The best order of 7 unequal parallel dipoles in a linear harmonic trap

7 classical particles move on the x axis: 2 of kind A (moment q = 1, trap energy 0.5x²), 2 of kind B (moment q = 1, trap energy x²), 2 of kind C (moment q = 1, trap energy 2x²) and 1 of kind D (moment q = 4, trap energy x²). A pair at distance r adds qq′/r³. Find the order in the ground state, and enclose its energy E₀.

Bounds, including the cost of other orders, are rounded outwards (lower ones down, upper ones up), and the closest rival's energy down and its slack up. Percentages come from the printed bounds.

Clusters first. Write each trap energy as kx²/2. The k total 16, so Lagrange's identity bounds the trap energy below by Σ_pairs kk′r²/32, and each pair can be minimized alone.
pair | number | energy | best r | minimum
AA | 1 | (1/32)r² + 1/r³ | 2.169 | 0.2450
AB | 4 | (1/16)r² + 1/r³ | 1.888 | 0.3714
AC | 4 | (1/8)r² + 1/r³ | 1.644 | 0.5629
AD | 2 | (1/16)r² + 4/r³ | 2.491 | 0.6466
BB | 1 | (1/8)r² + 1/r³ | 1.644 | 0.5629
BC | 4 | (1/4)r² + 1/r³ | 1.431 | 0.8532
BD | 2 | (1/8)r² + 4/r³ | 2.169 | 0.9801
CC | 1 | (1/2)r² + 1/r³ | 1.246 | 1.2932
CD | 2 | (1/4)r² + 4/r³ | 1.888 | 1.4855
So E₀ ≥ 15.47. The sum of a triple's three such pair energies has the minimum (certified as below) ABA 1.153 (×2), ACA 1.471 (×2), AAD 1.965 (×1), ABB 1.609 (×2), ACB 1.988 (×8), ABD 2.292 (×4), ACC 2.798 (×2), ACD 2.863 (×4), BCB 2.650 (×2), BBD 3.092 (×1), BCC 3.696 (×2), BCD 3.683 (×4), CCD 4.996 (×1). Each pair lies in 5 triples, and dividing the total by 5 gives E₀ ≥ 17.61. The 35 clusters of 4, divided by 10, give 20.32. The 21 clusters of 5, divided by 10, give 23.16.

In a fixed order each pair energy is convex in x′ − x, so it lies above its tangent at trial positions, a constant force 3qq′/r⁴. The particles then decouple. With G the net force on one from the others, minimizing kx²/2 − Gx gives E ≥ E_trial − Σ (kx − G)²/(2k) for that whole order. Take AABCCBD at −3.13, −2.11, −1.21, −0.38, 0.41, 1.24, 2.54. For each later particle, a row gives the distance, the pair energy and the force on that particle.
A₁ | 1.02, 0.9423, 2.772 | 1.92, 0.1413, 0.221 | 2.75, 0.0481, 0.052 | 3.54, 0.0225, 0.019 | 4.37, 0.012, 0.008 | 5.67, 0.0219, 0.012
A₂ | 0.9, 1.3717, 4.572 | 1.73, 0.1931, 0.335 | 2.52, 0.0625, 0.074 | 3.35, 0.0266, 0.024 | 4.65, 0.0398, 0.026
B₃ | 0.83, 1.7489, 6.321 | 1.62, 0.2352, 0.436 | 2.45, 0.068, 0.083 | 3.75, 0.0759, 0.061
C₄ | 0.79, 2.0282, 7.702 | 1.62, 0.2352, 0.436 | 2.92, 0.1607, 0.165
C₅ | 0.83, 1.7489, 6.321 | 2.13, 0.4139, 0.583
B₆ | 1.3, 1.8207, 4.202
particle | G | kx | slack
A₁ | −3.084 | −3.13 | 0.00106
A₂ | −2.259 | −2.11 | 0.0111
B₃ | −2.108 | −2.42 | 0.0243
C₄ | −1.595 | −1.52 | 0.000703
C₅ | 1.327 | 1.64 | 0.0122
B₆ | 2.67 | 2.48 | 0.00903
D₇ | 5.049 | 5.08 | 0.000240
The rows' pair energies sum to 1.1881 + 1.6937 + 2.128 + 2.4241 + 2.1628 + 1.8207, and the trap adds 17.2028. The minimum for AABCCBD is therefore in [28.561, 28.621].

trial for AABCCBD | lower | upper | gap/E₀
equal spacing 0.9 from −3.1, matched to the equilibrium | −98 | 32 | 454%
equilibrium rounded to 0.1 | 27.4 | 28.7 | 4.5%
equilibrium rounded to 0.01 | 28.561 | 28.621 | 0.21%
equilibrium rounded to 0.001 | 28.618470 | 28.618569 | 0.00035%
Measured from the final upper bound, the cluster bounds leave 46%, 38%, 29% and 19%.

The closest rival, AACCBBD, taken at −2.93, −1.9, −0.97, −0.18, 0.6, 1.42, 2.7, has the unbalanced forces −0.031, 0.084, −0.26, 0.08, 0.242, −0.092, −0.033, so it can't go below its energy less its slack, 29.548 − 0.031 = 29.517. Certifying all 318 orders (up to reflection) at their equilibria, in interval arithmetic, took 0.6 s. The table has the lowest 14 and the highest two.
rank | order | spacings | E, at least
1 | AABCCBD | 1.02, 0.91, 0.82, 0.79, 0.84, 1.30 | 28.618564
2 | AACCBBD | 1.03, 0.93, 0.79, 0.78, 0.82, 1.28 | 29.547
3 | ABBCCDA | 1.04, 0.85, 0.80, 0.79, 1.20, 1.40 | 29.62
4 | AABBCCD | 1.00, 0.89, 0.81, 0.78, 0.80, 1.33 | 29.64
5 | ABBCCAD | 1.04, 0.85, 0.80, 0.78, 0.86, 1.27 | 29.65
6 | AACBCBD | 1.03, 0.92, 0.78, 0.77, 0.83, 1.29 | 29.79
7 | AABCBCD | 1.01, 0.90, 0.82, 0.77, 0.79, 1.32 | 29.85
8 | ABCCBDA | 1.06, 0.87, 0.79, 0.80, 1.18, 1.38 | 29.88
9 | ABCCBAD | 1.06, 0.87, 0.79, 0.79, 0.84, 1.25 | 29.94
10 | ABACCBD | 1.03, 0.84, 0.81, 0.78, 0.83, 1.29 | 30.01
11 | ABCBCDA | 1.05, 0.87, 0.78, 0.78, 1.20, 1.39 | 30.45
12 | ABCBCAD | 1.05, 0.87, 0.77, 0.77, 0.85, 1.26 | 30.49
13 | ABCCABD | 1.05, 0.87, 0.78, 0.78, 0.80, 1.26 | 30.91
14 | AACBBCD | 1.02, 0.91, 0.77, 0.76, 0.78, 1.31 | 31.14
317 | CBAADBC | 0.76, 0.72, 0.71, 0.99, 1.01, 0.77 | 52.44
318 | CBADABC | 0.76, 0.72, 0.99, 0.99, 0.72, 0.76 | 52.47
The first equilibrium's energy is at most 28.618565. So 28.618564 ≤ E₀ ≤ 28.618565, and the ground state is AABCCBD. Any inequivalent order costs at least 0.92 more, about 3.2% of E₀.